Casimir bounds for spins 1 on a triangle with a dangling site on each vertex

All 6 sites have spin s = 1. H = Σ J Sᵢ·Sⱼ over 6 bonds:
J = 3 on 1–2, 1–3, 2–3
J = −1 on 1–4, 2–5, 3–6
Bound E₀, the lowest of its 729 energies, by splitting H into solvable pieces.

Bounds are rounded outwards (lower ones down, upper ones up). Gaps, the slack and its shares come from the printed numbers.

If H is a sum of pieces, E₀ is at least the sum of their lowest eigenvalues. S(A) sums the spins on the sites A, so S(A)² = Σ s(s+1) + 2Σ Sᵢ·Sⱼ. Two such spins of sizes a and b, coupled to c (written a ⊗ b → c), have S(A)·S(B) = [c(c+1) − a(a+1) − b(b+1)]/2. Images are under the 6 symmetries generated by (2 3)(5 6) and (1 2)(4 5).

Minimizing each bond, E₀ ≥ −3×3×1×(1 + 1) − 3×1×1 = −21. That would need S₁·S(2,3) = −2×2 = −4, below its minimum −3.

A star is a site with some of its neighbours. A linear program shares the couplings among stars:
  1.5 S₁·S(2,3) ≥ −1.5×1×(2 + 1) = −4.5; likewise S₂·S(1,3) and S₃·S(1,2)
  −S₁·S₄ ≥ −1×1 = −1; likewise S₂·S₅ and S₃·S₆
Pairs in several pieces get their full J: 2×1.5 = 3 on 1–2 (and pairs equivalent by symmetry). So E₀ ≥ −3×4.5 − 3×1 = −16.5. No weights do better: ⟨Sᵢ·Sⱼ⟩ = −1.5 on 1–2, 1–3, 2–3; 1 on 1–4, 2–5, 3–6 obeys all such inequalities at this energy. But it makes S(1,2,3)² = 6 + 2×(−3×1.5) = −3, below its minimum 0.

Adding triangles:
  1.5 S(1,2,3)² ≥ 0
  −S₁·S₄ ≥ −1×1 = −1; likewise S₂·S₅ and S₃·S₆
Subtract the squares' s(s+1) terms, 4.5×2 = 9. So E₀ ≥ −3×1 − 9 = −12.

Any state's mean energy bounds E₀ from above. A collinear state with 2, 5 down frustrates 1–3 and gives −2×3 − 3×1 + 3 = −6. In a coupled state Sᵢ acts as gᵢS(A) (projection theorem), with g = 1 at first. Joining A to B adds the energy K times the product S(A)·S(B), where K = Σ J gᵢgⱼ over the bonds between them:
  Align S(1,4) to 2: g = 1/2, inner bonds −1×1 = −1.
  Align S(2,5) to 2: g = 1/2, inner bonds −1×1 = −1.
  Align S(3,6) to 2: g = 1/2, inner bonds −1×1 = −1.
  S(1,4) with S(2,5), 2 ⊗ 2 → 2: product (6 − 6 − 6)/2 = −3, K = 3×(1/2)×(1/2) = 0.75, energy −2.25; g scales by 1/2 and 1/2.
  S(1,2,4,5) with S(3,6), 2 ⊗ 2 → 0: product (0 − 6 − 6)/2 = −6, K = 2×3×(1/4)×(1/2) = 0.75, energy −4.5.
So E₀ ≤ −3×1 − 2.25 − 4.5 = −9.75, with S = 0.

method | certified E₀ | relative gap to −10.475
6 bonds | ≥ −21.000 | 100%
+ 12 stars | ≥ −16.500 | 58%
+ 1 triangle | ≥ −12.000 | 15%
+ mixtures of S(A)², S(B)², S(A)·S(B) (<0.1 s) | ≥ −12.000 | 15%
SDP, ⟨O†O⟩ ≥ 0 for O linear in the spins (4 moments, <0.1 s) | ≥ −15.001 | 43%
SDP, O quadratic (30 moments, <0.1 s) | ≥ −10.776 | 2.9%
collinear | ≤ −6.000 | 43%
coupled | ≤ −9.750 | 6.9%
diagonalization (blocks ≤ 40, <0.1 s) | −10.476 to −10.475 | 0

Uncertified ⟨Sᵢ·Sⱼ⟩, averaged over images, in the ground state (coupled state in brackets): −0.897 (−0.750) on 1–2, 0.802 (1.000) on 1–4. The last split's slack, −10.475 + 12 = 1.525, divides among its pieces by how far their means in that state (from unrounded correlations) exceed their minima:
piece | mean | minimum | share with images
1.5 S(1,2,3)² | 0.93 | 0 | 61%
−S₁·S₄ | −0.802 | −1 | 39%

Diagonalization finds S = 0 for the ground state. It puts other total spins, led by 1, above −10.317, so at least 0.158 higher.